Three-index conditions on a few orbitals: LiAsH₂, (6e, 8o)

The model geometry is Cs, with these bond lengths in Å: Li–As 2.43; each As–H 1.54. Angles: H1–As–H2 91°, H1–As–Li 88°. H is the Coulomb Hamiltonian of 6 electrons in the 8 natural orbitals of a ¹A′ CASSCF/cc-pVDZ solution, with 16 inner orbitals (12 a′, 4 a″) kept full. This finite model is defined by its integrals in double precision, and its lower bounds say nothing about the continuum.

Orbitals (Cs labels; main atomic weights; outer means beyond the valence shells):
1 (a″): σ(As–H); H 1s 53%, As 4p 46%
2 (a′): σ(Li–As); As 4p 79%, Li 2s 10%
3 (a′): on As; As 4p 63%, As 4s 26%
4 (a″): σ*(As–H); As 4p 52%, H 1s 43%
5 (a′): σ*(As–H); H 1s 29%, As 4p 28%, non-valence 24%
6 (a′): outer
7 (a″), 8 (a′): outer As d

The determinant Φ with occupations |22200000⟩ lies at −2242.7799 hartree. E is H's lowest singlet eigenvalue, in millihartree (mEh) from there, and −E will be called the correlation energy. On which orbitals must T1 and T2′ be imposed to mend the DQG lower bound?

Energy bounds are rounded outwards (lower ones down, upper ones up). The gaps and percentages that follow come from the printed numbers.

⟨H⟩ is linear in the one- and two-electron density matrices (the moments), so its minimum under conditions that every state obeys is a lower bound, here certified in interval arithmetic. The minimizing moments are called the optimum. With annihilators a, occupations n = a†a and their total N, ⟨B†B⟩ ≥ 0 for any linear combination B of monomials aa (D), a†a† (Q) or a†a (G). For aaa (T1) or a†aa (T2), the three-electron terms cancel in ⟨B†B + BB†⟩ ≥ 0. T2′ is ⟨B†B + CC†⟩ ≥ 0, where C is of type a†aa and B adds single annihilators to it. The moments are spin-invariant, and obey the sum rules ⟨X(N − 6)⟩ = ⟨XS_z⟩ = 0 for X = 1 or a†a.

Full CI (606 ¹A′ functions) gives a state Ψ with the leading weights |22200000⟩ 0.946, |22020000⟩ 0.0045, |21101100⟩ 0.0042, |02220000⟩ 0.0041, |12111000⟩ 0.0033, |20202000⟩ 0.0033 and occupations 1.969, 1.966, 1.955, 0.037, 0.030, 0.018, 0.016, 0.010. Ψ proves E ≤ −68.440 and is numerically exact, so a lower bound's gap to that is its own slack. DQG gives E ≥ −80.23 in 0.6 s, a gap of 11.79 mEh, or 17% of the correlation energy.

Restricted to k orbitals, T1 and T2′ are matrices with one row for each operator, or k(2k² − k + 1) spin-adapted rows. The DQG optimum, with (uncertified) occupations 1.960, 1.954, 1.949, 0.042, 0.037, 0.022, 0.021, 0.013, violates them by over 10⁻⁵ on 2 of the 28 pairs, 20 of the 56 triples and 60 of the 70 quadruples of orbitals. An eigenvalue is the least value of a condition's mean square over B with coefficients of norm 1. Each line below adds the conditions on one of the most violated sets to DQG, or on all sets of a size at once, as separate matrices.
orbitals | rows | lowest eigenvalue | E ≥ | DQG gap closed
{5,7} | 14 | −0.00021 | −80.23 | 0%
{5,6} | 14 | −0.00011 | −80.23 | 0%
{1,5,8} | 48 | −0.0022 | −80.17 | 0.5%
{2,4,7} | 48 | −0.0018 | −80.18 | 0.4%
{3,4,7} | 48 | −0.0013 | −80.18 | 0.4%
{1,2,4,5} | 116 | −0.0057 | −79.93 | 2.5%
{2,3,4,7} | 116 | −0.0052 | −79.89 | 2.9%
{1,2,4,6} | 116 | −0.0037 | −80.07 | 1.4%
{1,3,4,5} | 116 | −0.0034 | −80.10 | 1.1%
all pairs | 392 | – | −80.23 | 0%
all triples | 2688 | – | −80.11 | 1.0%
all quadruples | 8120 | – | −79.12 | 9.4%

Now grow the best of those quadruples, 2 [σ(Li–As)], 3 [on As], 4 [σ*(As–H)] and 7 [outer As d], by adding each time the orbital that exposes the lowest eigenvalue. The DQG optimum violates T2′ on the set. Take B₁ = a†₂↓a₇↑a₄↑, B₂ = a†₄↓a₄↑a₂↑, B₃ = a†₄↓a₇↑a₂↑ and B₄ = a†₄↓a₄↑a₃↑ (braces are anticommutators).
rounded mean of | Ψ | DQG
{B₁†, B₁} = (1−n₂↓)n₄↑n₇↑ + n₂↓(1−n₄↑)(1−n₇↑) = n₂↓ − n₂↓n₄↑ − n₂↓n₇↑ + n₄↑n₇↑ | 0.96369 | 0.96426
{B₂†, B₂} = n₂↑n₄↑(1−n₄↓) + (1−n₂↑)(1−n₄↑)n₄↓ | 0.00819 | 0.00644
{B₃†, B₃} = n₂↑(1−n₄↓)n₇↑ + (1−n₂↑)n₄↓(1−n₇↑) | 0.00460 | 0.00392
{B₄†, B₄} = n₃↑n₄↑(1−n₄↓) + (1−n₃↑)(1−n₄↑)n₄↓ | 0.00553 | 0.00313
{B₁†, B₂} = −[n₄↑ + (1−n₄↑)]a†₄↓a†₇↑a₂↓a₂↑ = −a†₄↓a†₇↑a₂↓a₂↑ | −0.01709 | −0.03059
{B₁†, B₃} = −[n₇↑ + (1−n₇↑)]a†₄↑a†₄↓a₂↓a₂↑ = −a†₄↑a†₄↓a₂↓a₂↑ | 0.02360 | 0.01289
{B₁†, B₄} = [n₄↑ + (1−n₄↑)]a†₄↓a†₇↑a₃↑a₂↓ = a†₄↓a†₇↑a₃↑a₂↓ | −0.00700 | −0.01687
{B₂†, B₃} = [n₂↑(1−n₄↓) − (1−n₂↑)n₄↓]a†₄↑a₇↑ = (n₂↑ − n₄↓)a†₄↑a₇↑ | −0.00229 | −0.00410
{B₂†, B₄} = [n₄↑(1−n₄↓) − (1−n₄↑)n₄↓]a†₂↑a₃↑ = (n₄↑ − n₄↓)a†₂↑a₃↑ | −0.00142 | −0.00201
{B₃†, B₄} = [(1−n₄↓) + n₄↓]a†₂↑a†₇↑a₄↑a₃↑ = a†₂↑a†₇↑a₄↑a₃↑ | 0.00028 | −0.00039
For B = B₁ + 20B₂ + 19B₃ + 17B₄, the last column gives ⟨B†B + BB†⟩ = 0.96426 + 400×0.00644 + 361×0.00392 + 289×0.00313 − 40×0.03059 + 38×0.01289 − 34×0.01687 − 760×0.00410 − 680×0.00201 − 646×0.00039 = −0.18215, against 4.94854 in Ψ. With 116 rows on {2,3,4,7} (0.6 s), E ≥ −79.89: 2.9% of the DQG gap is closed.

Adding orbital 1, 5, 6 or 8 would expose an eigenvalue of −0.0046, −0.0063, −0.0011 or −0.0011, so 5 [σ*(As–H)] is next. The previous optimum violates T2′ on the enlarged set. Take B₁ = a†₃↓a₇↑a₅↑, B₂ = a†₄↓a₅↑a₃↑ and B₃ = a†₄↓a₅↑a₂↑.
rounded mean of | Ψ | optimum
{B₁†, B₁} = (1−n₃↓)n₅↑n₇↑ + n₃↓(1−n₅↑)(1−n₇↑) = n₃↓ − n₃↓n₅↑ − n₃↓n₇↑ + n₅↑n₇↑ | 0.9634 | 0.9618
{B₂†, B₂} = n₃↑(1−n₄↓)n₅↑ + (1−n₃↑)n₄↓(1−n₅↑) | 0.0127 | 0.0120
{B₃†, B₃} = n₂↑(1−n₄↓)n₅↑ + (1−n₂↑)n₄↓(1−n₅↑) | 0.0078 | 0.0029
{B₁†, B₂} = −[n₅↑ + (1−n₅↑)]a†₄↓a†₇↑a₃↓a₃↑ = −a†₄↓a†₇↑a₃↓a₃↑ | 0.0196 | 0.0317
{B₁†, B₃} = −[n₅↑ + (1−n₅↑)]a†₄↓a†₇↑a₃↓a₂↑ = −a†₄↓a†₇↑a₃↓a₂↑ | −0.0303 | −0.0361
{B₂†, B₃} = [(1−n₄↓)n₅↑ − n₄↓(1−n₅↑)]a†₃↑a₂↑ = −(n₄↓ − n₅↑)a†₃↑a₂↑ | 0.0036 | 0.0063
For B = B₁ − 6B₂ + 11B₃, the last column gives ⟨B†B + BB†⟩ = 0.9618 + 36×0.0120 + 121×0.0029 − 12×0.0317 − 22×0.0361 − 132×0.0063 = −0.2615, against 0.9874 in Ψ. With 230 rows on {2,3,4,5,7} (0.9 s), E ≥ −79.04: 10% of the DQG gap is closed.

Adding orbital 1, 6 or 8 would expose an eigenvalue of −0.0074, −0.0033 or −0.0029, so 1 [σ(As–H)] is next. The previous optimum violates T1 on the enlarged set. Take B₁ = a₄↑a₃↑a₁↑ and B₂ = a₅↑a₃↑a₂↑.
rounded mean of | Ψ | optimum
{B₁†, B₁} = n₁↑n₃↑n₄↑ + (1−n₁↑)(1−n₃↑)(1−n₄↑) = 1 − n₁↑ − n₃↑ − n₄↑ + n₁↑n₃↑ + n₁↑n₄↑ + n₃↑n₄↑ | 0.0024 | 0.0026
{B₂†, B₂} = n₂↑n₃↑n₅↑ + (1−n₂↑)(1−n₃↑)(1−n₅↑) | 0.0035 | 0.0022
{B₁†, B₂} = [n₃↑ + (1−n₃↑)]a†₁↑a†₄↑a₅↑a₂↑ = a†₁↑a†₄↑a₅↑a₂↑ | 0.0025 | 0.0032
In the last column the cross term's size exceeds the Cauchy–Schwarz limit √(0.0026×0.0022) = 0.0024. For B = B₁ − B₂, ⟨B†B + BB†⟩ = 0.0026 + 0.0022 − 2×0.0032 = −0.0016, against 0.0009 in Ψ.
The previous optimum violates T2′ on the enlarged set. Take B₁ = a†₅↓a₄↑a₁↑, B₂ = a†₅↓a₅↑a₃↑ and B₃ = a†₁↓a₃↑a₁↑.
rounded mean of | Ψ | optimum
{B₁†, B₁} = n₁↑n₄↑(1−n₅↓) + (1−n₁↑)(1−n₄↑)n₅↓ = n₅↓ + n₁↑n₄↑ − n₁↑n₅↓ − n₄↑n₅↓ | 0.01068 | 0.01000
{B₂†, B₂} = n₃↑n₅↑(1−n₅↓) + (1−n₃↑)(1−n₅↑)n₅↓ | 0.00602 | 0.00449
{B₃†, B₃} = n₁↑(1−n₁↓)n₃↑ + (1−n₁↑)n₁↓(1−n₃↑) | 0.00638 | 0.00354
{B₁†, B₂} = [(1−n₅↓) + n₅↓]a†₁↑a†₄↑a₅↑a₃↑ = a†₁↑a†₄↑a₅↑a₃↑ | 0.00462 | 0.00510
{B₁†, B₃} = [n₁↑ + (1−n₁↑)]a†₁↓a†₄↑a₅↓a₃↑ = a†₁↓a†₄↑a₅↓a₃↑ | 0.00183 | 0.00236
{B₂†, B₃} = −[n₃↑ + (1−n₃↑)]a†₁↓a†₅↑a₅↓a₁↑ = −a†₁↓a†₅↑a₅↓a₁↑ | 0.00039 | −0.00145
For B = 2B₁ − 3B₂ − 2B₃, the last column gives ⟨B†B + BB†⟩ = 4×0.01000 + 9×0.00449 + 4×0.00354 − 12×0.00510 − 8×0.00236 − 12×0.00145 = −0.00291, against 0.05702 in Ψ. With 402 rows on {1,2,3,4,5,7} (1.7 s), E ≥ −76.93: 28% of the DQG gap is closed.

Adding orbital 6 or 8 would expose an eigenvalue of −0.0062 or −0.0049, so 6 [outer] is next. The previous optimum violates T1 on the enlarged set. Take B₁ = a₄↑a₂↑a₁↑, B₂ = a₇↑a₃↑a₁↑ and B₃ = a₆↑a₃↑a₂↑.
rounded mean of | Ψ | optimum
{B₁†, B₁} = n₁↑n₂↑n₄↑ + (1−n₁↑)(1−n₂↑)(1−n₄↑) = 1 − n₁↑ − n₂↑ − n₄↑ + n₁↑n₂↑ + n₁↑n₄↑ + n₂↑n₄↑ | 0.00874 | 0.00977
{B₂†, B₂} = n₁↑n₃↑n₇↑ + (1−n₁↑)(1−n₃↑)(1−n₇↑) | 0.00432 | 0.00703
{B₃†, B₃} = n₂↑n₃↑n₆↑ + (1−n₂↑)(1−n₃↑)(1−n₆↑) | 0.00087 | 0.00041
{B₁†, B₂} = [n₁↑ + (1−n₁↑)]a†₂↑a†₄↑a₇↑a₃↑ = a†₂↑a†₄↑a₇↑a₃↑ | −0.00478 | −0.00541
{B₁†, B₃} = −[n₂↑ + (1−n₂↑)]a†₁↑a†₄↑a₆↑a₃↑ = −a†₁↑a†₄↑a₆↑a₃↑ | −0.00067 | −0.00145
{B₂†, B₃} = [n₃↑ + (1−n₃↑)]a†₁↑a†₇↑a₆↑a₂↑ = a†₁↑a†₇↑a₆↑a₂↑ | −0.00030 | −0.00105
For B = B₁ + B₂ + 2B₃, the last column gives ⟨B†B + BB†⟩ = 0.00977 + 0.00703 + 4×0.00041 − 2×0.00541 − 4×0.00145 − 4×0.00105 = −0.00238, against 0.00310 in Ψ. With 644 rows on {1,2,3,4,5,6,7} (3.6 s), E ≥ −73.51: 57% of the DQG gap is closed.

Orbital 8 [outer As d] comes last. The previous optimum violates T1 on the enlarged set. Take B₁ = a₈↑a₄↓a₄↑, B₂ = a₅↑a₁↓a₁↑, B₃ = a₈↑a₂↓a₂↑ and B₄ = a₈↑a₁↓a₁↑, with {B₁†, B₂} = {B₂†, B₃} = 0.
rounded mean of | Ψ | optimum
{B₁†, B₁} = n₄↑n₄↓n₈↑ + (1−n₄↑)(1−n₄↓)(1−n₈↑) = 1 − n₄↑ − n₄↓ − n₈↑ + n₄↑n₄↓ + n₄↑n₈↑ + n₄↓n₈↑ | 0.97035 | 0.96820
{B₂†, B₂} = n₁↑n₁↓n₅↑ + (1−n₁↑)(1−n₁↓)(1−n₅↑) | 0.01455 | 0.01602
{B₃†, B₃} = n₂↑n₂↓n₈↑ + (1−n₂↑)(1−n₂↓)(1−n₈↑) | 0.01000 | 0.01108
{B₄†, B₄} = n₁↑n₁↓n₈↑ + (1−n₁↑)(1−n₁↓)(1−n₈↑) | 0.00809 | 0.00658
{B₁†, B₃} = [n₈↑ + (1−n₈↑)]a†₄↑a†₄↓a₂↓a₂↑ = a†₄↑a†₄↓a₂↓a₂↑ | −0.02360 | −0.02288
{B₁†, B₄} = [n₈↑ + (1−n₈↑)]a†₄↑a†₄↓a₁↓a₁↑ = a†₄↑a†₄↓a₁↓a₁↑ | −0.06377 | −0.06749
{B₂†, B₄} = [n₁↑n₁↓ − (1−n₁↑)(1−n₁↓)]a†₅↑a₈↑ = −(1 − n₁↑ − n₁↓)a†₅↑a₈↑ | −0.00266 | −0.00477
{B₃†, B₄} = [n₈↑ + (1−n₈↑)]a†₂↑a†₂↓a₁↓a₁↑ = a†₂↑a†₂↓a₁↓a₁↑ | 0.00469 | 0.00515
For B = B₁ + 4B₂ − 4B₃ + 13B₄, the last column gives ⟨B†B + BB†⟩ = 0.96820 + 16×0.01602 + 16×0.01108 + 169×0.00658 + 8×0.02288 − 26×0.06749 − 104×0.00477 − 104×0.00515 = −0.08956, against 0.49674 in Ψ.
The previous optimum violates T2′ on the enlarged set. Take B₁ = a†₃↓a₈↑a₄↑, B₂ = a†₆↓a₅↑a₁↑, B₃ = a†₈↓a₆↑a₁↑ and B₄ = a†₆↓a₈↑a₁↑, with {B₁†, B₂} = {B₁†, B₃} = 0.
rounded mean of | Ψ | optimum
{B₁†, B₁} = (1−n₃↓)n₄↑n₈↑ + n₃↓(1−n₄↑)(1−n₈↑) = n₃↓ − n₃↓n₄↑ − n₃↓n₈↑ + n₄↑n₈↑ | 0.96395 | 0.96256
{B₂†, B₂} = n₁↑n₅↑(1−n₆↓) + (1−n₁↑)(1−n₅↑)n₆↓ | 0.01129 | 0.01187
{B₃†, B₃} = n₁↑n₆↑(1−n₈↓) + (1−n₁↑)(1−n₆↑)n₈↓ | 0.00844 | 0.01111
{B₄†, B₄} = n₁↑(1−n₆↓)n₈↑ + (1−n₁↑)n₆↓(1−n₈↑) | 0.00286 | 0.00169
{B₁†, B₄} = −[n₈↑ + (1−n₈↑)]a†₄↑a†₆↓a₃↓a₁↑ = −a†₄↑a†₆↓a₃↓a₁↑ | −0.02277 | −0.02498
{B₂†, B₃} = −[n₁↑ + (1−n₁↑)]a†₅↑a†₈↓a₆↓a₆↑ = −a†₅↑a†₈↓a₆↓a₆↑ | 0.00058 | 0.00117
{B₂†, B₄} = [n₁↑(1−n₆↓) − (1−n₁↑)n₆↓]a†₅↑a₈↑ = (n₁↑ − n₆↓)a†₅↑a₈↑ | −0.00202 | −0.00342
{B₃†, B₄} = −[n₁↑ + (1−n₁↑)]a†₆↑a†₆↓a₈↓a₈↑ = −a†₆↑a†₆↓a₈↓a₈↑ | −0.00138 | −0.00208
For B = B₁ + 8B₂ + 5B₃ + 29B₄, the last column gives ⟨B†B + BB†⟩ = 0.96256 + 64×0.01187 + 25×0.01111 + 841×0.00169 − 58×0.02498 + 80×0.00117 − 464×0.00342 − 290×0.00208 = −0.12404, against 1.69103 in Ψ. With 968 rows on {1,2,3,4,5,6,7,8} (10 s), E ≥ −68.700: 98% of the DQG gap is closed, and 0.260 mEh (0.38% of the correlation energy) is left.

So 7 of the 8 orbitals, with 67% of the rows, bring 58% of what all 8 gain.